A moment hierarchy for spins 5/2 on a ring of 5 linked triangles

All 15 sites have spin s = 5/2. H = Σ J Sᵢ·Sⱼ over 20 bonds:
J = 1 on the path 1–2–…–15, 1–3, 1–15, 4–6, 7–9, 10–12, 13–15
It has 4.7×10¹¹ states and 10 site symmetries. Enclose its ground-state energy E₀.

Bounds are rounded outwards (lower ones down, upper ones up). Gaps and percentages come from the printed bounds.

Luttinger–Tisza. As a matrix, J + diag(μ) ⪰ 0 for μ = 2 on {1,3,4,6,7,9,10,12,13,15} and 1 on {2,5,8,11,14}. Then H + ½Σ μSᵢ² is a sum of squares, and E₀ ≥ −½Σ μ s(s+1) = −½(10×2×8.75 + 5×1×8.75) ≥ −109.375. With s² instead, unentangled states have ⟨H⟩ ≥ −78.125.

Or split H into solvable pieces and their symmetry images, and add up the minima. S(A) sums the spins on the sites A:
  0.5 S(1,2,3)² ≥ 0.5×(1/2)×(3/2) = 0.375; likewise S(4,5,6)², S(7,8,9)², S(10,11,12)² and S(13,14,15)²
  S₁·S₁₅ ≥ −(5/2)×(5/2 + 1) = −8.75; likewise S₃·S₄, S₆·S₇, S₉·S₁₀ and S₁₂·S₁₃
Subtract the squares' s(s+1) terms, 7.5×8.75 = 65.625. So E₀ ≥ 5×0.375 − 5×8.75 − 65.625 = −107.5. Luttinger–Tisza's optimum would make 0.5 S(1,2,3)² ≈ 0.00, below its minimum.

Matrix-product states of spin 1/2 keeping 10, 30, 100 and 300 multiplets (38 s) certify E₀ ≤ −91.572, −92.719, −92.844 and −92.851. From below, minimize ⟨H⟩ over moments that obey ⟨O†O⟩ ≥ 0 for O in a growing span of operators, and two commutator conditions that any ground state meets. Quadratics are Sᵢ·Sⱼ, Sᵢ×Sⱼ and the symmetric traceless tensors SᵢᵃSⱼᵇ (also with i = j). Gaps are relative to the best trial energy, −92.851:
  the identity and the 15 spins, which is Luttinger–Tisza with the best μ (14 moments, <0.1 s): E₀ ≥ −109.375, gap 18%
  + quadratics on the 20 bonds (117 moments, <0.1 s): E₀ ≥ −95.271, gap 2.6%
  + quadratics on 40 pairs within distance 2 (275 moments, 0.2 s): E₀ ≥ −94.724, gap 2.0%
  + quadratics on all 105 pairs (609 moments, 2 s): E₀ ≥ −94.550, gap 1.8%
  + ⟨[H, Sᵢ·Sⱼ×Sₖ]⟩ = 0 (609 moments, 1 s): E₀ ≥ −94.534, gap 1.8%
  + ⟨[O†, [H, O]]⟩ ≥ 0 (609 moments, 4 s): E₀ ≥ −94.401, gap 1.7%
  + Sᵢ(Sⱼ·Sₖ) and Sᵢ·Sⱼ×Sₖ on connected sites (1288 moments, 6 s): E₀ ≥ −93.752, gap 0.97%
So −6.2502 ≤ E₀/15 ≤ −6.1900. Entanglement gains at least −78.125 + 92.851 = 14.726, and the enclosure's width, 0.901, is 6.1% of that.

The quadratics gain 14.825 in reaching −94.550. That bound falls to −95.354 (5% of the gain lost) without Sᵢ·Sⱼ, falls to −106.996 (84% of the gain lost) without Sᵢ×Sⱼ and barely changes without the tensors.

Uncertified mean ⟨Sᵢ·Sⱼ⟩ in the last relaxation (trial state in brackets), for 75 of the 105 pairs:
  distance 1: −4.42 (−4.36) on 10 pairs like 1–2, −2.76 (−2.73) on 5 pairs like 1–3, −7.15 (−7.12) on 5 pairs like 1–15
  distance 2: 2.26 (2.23) on 10 pairs like 1–4, 3.32 (3.23) on 10 pairs like 1–14
  distance 3: −0.69 (0.18) on 10 pairs like 1–5, −1.31 (−2.12) on 5 pairs like 1–6
  distance 4: 1.26 (2.04) on 10 pairs like 1–7
  distance 5: 0.02 (−0.04) on 10 pairs like 1–8
The pieces' gap of 16% arises as the trial state's unrounded correlations give 0.5 S(1,2,3)² ≈ 1.7 against 0.375 and S₁·S₁₅ ≈ −7.1 against −8.75.

With ⟨H⟩ at most the trial energy, quadratics and commutators certify that in any ground state ⟨Sᵢ·Sⱼ⟩, averaged over the 5 pairs like 1–3, is in [−4.7, −0.44], out of [−8.75, 6.25]. Likewise S(S+1) ≤ 16, so the total spin is at most 7/2.